Two strictly correlated electrons in a dot of 16 squares

In the continuous plane, the density ρ is constant on unit squares, listed with their lowest corners: A (0,0) 0.15, B (1,0) 0.2, C (2,0) 0.2, D (1,1) 0.1, E (2,1) 0.15, F (3,1) 0.05, G (0,2) 0.05, H (1,2) 0.2, J (2,2) 0.1, K (0,3) 0.2, L (1,3) 0.1, M (2,3) 0.1, P (0,4) 0.1, Q (1,4) 0.1, R (1,5) 0.15, Y (2,5) 0.05. Pairs at distance d repel with w = 1/d. V is the least mean repulsion of any plan, a joint distribution of the 2 positions with density ρ.

Bounds on V are rounded outwards (lower ones down, upper ones up). Gaps come from the printed numbers.

With ∫rρ = (3.2, 5) and ∫r²ρ ≈ 24.73, the mean d² of a pair is at most 2(24.73 − 35.24/2) ≈ 14.2, which would need a fixed centre of mass. As w is falling and convex in d², V ≥ 0.265.

A plan on cell centres becomes a continuous one, with the same distances, when all particles slide together across their cells. This one gives V ≤ 0.315:
probability | cells | d² | repulsion, rounded
0.1 | AJ | 8 | 0.354
0.05 | AM | 13 | 0.277
0.1 | BL | 9 | 0.333
0.05 | BM | 10 | 0.316
0.05 | BQ | 16 | 0.250
0.05 | CH | 5 | 0.447
0.15 | CK | 13 | 0.277
0.05 | DQ | 9 | 0.333
0.05 | DR | 16 | 0.250
0.05 | EK | 8 | 0.354
0.1 | EP | 13 | 0.277
0.05 | FG | 10 | 0.316
0.1 | HR | 9 | 0.333
0.05 | HY | 10 | 0.316

For a lower bound, take any plan and round each coordinate up or down at random, independently and without bias, to a mesh of spacing h. That adds a variance of h²/6 on average, so if w″ ≤ κ the repulsion rises by at most κh²/6 for each pair and axis, or κh²/3 in all. Lowering 1/d to (3c² − d²)/(2c³) for d < c makes κ = 2/c³. Whatever the plan, each cell's weight goes equally to its corners, giving node occupations m. So for any potential u on the nodes, the rounded plan costs at least the mesh bound, Σmu + min(repulsion − Σu), minimized over all their configurations. For h = 1 and c = 3.3, with an optimal u rounded:
y = 0, x = 0, 1, 2, 3: m = 0.0375, 0.0875, 0.1, 0.05; u = 0.054, 0.092, 0.099, 0.068
y = 1, x = 0, 1, 2, 3, 4: m = 0.0375, 0.1125, 0.1625, 0.1, 0.0125; u = 0.095, 0.16, 0.167, 0.134, 0.068
y = 2, x = 0, 1, 2, 3, 4: m = 0.0125, 0.0875, 0.1375, 0.075, 0.0125; u = 0.134, 0.203, 0.217, 0.175, 0.096
y = 3, x = 0, 1, 2, 3: m = 0.0625, 0.1375, 0.125, 0.05; u = 0.12, 0.189, 0.203, 0.161
y = 4, x = 0, 1, 2, 3: m = 0.075, 0.125, 0.075, 0.025; u = 0.082, 0.123, 0.13, 0.097
y = 5, x = 0, 1, 2, 3: m = 0.025, 0.0875, 0.075, 0.0125; u = 0.036, 0.055, 0.062, 0.044
y = 6, x = 1, 2, 3: m = 0.0375, 0.05, 0.0125; u = 0.005, 0.012, 0
Rounded down, Σmu is 0.2622 and the minimum is 0.0196, with particles at (1, 1) and (3, 5).

Finer meshes, with upper bounds from sliding plans across cells of side h (the best of which stands for V in gap/V), give
h | nodes | c | mesh bound | κh²/3, rounded up | V ≥ | V ≤ | gap/V | time
1 | 29 | 3.3 | 0.281 | 0.019 | 0.262 | 0.315 | 18% | 0.02 s
1/2 | 89 | 3.2 | 0.2890 | 0.0051 | 0.2839 | 0.2997 | 5.3% | 0.03 s
1/3 | 181 | 3.1 | 0.2915 | 0.0025 | 0.2890 | 0.2983 | 3.1% | 0.08 s
1/4 | 305 | 3 | 0.2933 | 0.0016 | 0.2917 | 0.2975 | 2.0% | 0.2 s
1/6 | 649 | 2.9 | 0.29478 | 0.00076 | 0.29402 | 0.29698 | 1.0% | 0.8 s
1/8 | 1121 | 2.9 | 0.29489 | 0.00043 | 0.29446 | 0.29680 | 0.79% | 2 s

Averages over the finest plan (uncertified):
one electron in | its partner's position | distance
A, around (0.5, 0.5) | (2.4, 3.0) | 3.2
B, around (1.5, 0.5) | (1.7, 3.9) | 3.5
C, around (2.5, 0.5) | (0.9, 3.4) | 3.3
D, around (1.5, 1.5) | (1.7, 5.2) | 3.8
E, around (2.5, 1.5) | (0.4, 4.1) | 3.4
F, around (3.5, 1.5) | (0.6, 2.7) | 3.2
G, around (0.5, 2.5) | (3.3, 2.0) | 3.1
H, around (1.5, 2.5) | (1.9, 2.9) | 3.3
J, around (2.5, 2.5) | (0.2, 2.1) | 3.1
K, around (0.5, 3.5) | (2.7, 1.1) | 3.3
L, around (1.5, 3.5) | (1.7, 0.3) | 3.3
M, around (2.5, 3.5) | (0.8, 0.6) | 3.4
P, around (0.5, 4.5) | (2.3, 1.5) | 3.5
Q, around (1.5, 4.5) | (1.6, 0.8) | 3.7
R, around (1.5, 5.5) | (1.7, 1.9) | 3.7
Y, around (2.5, 5.5) | (1.2, 2.1) | 3.7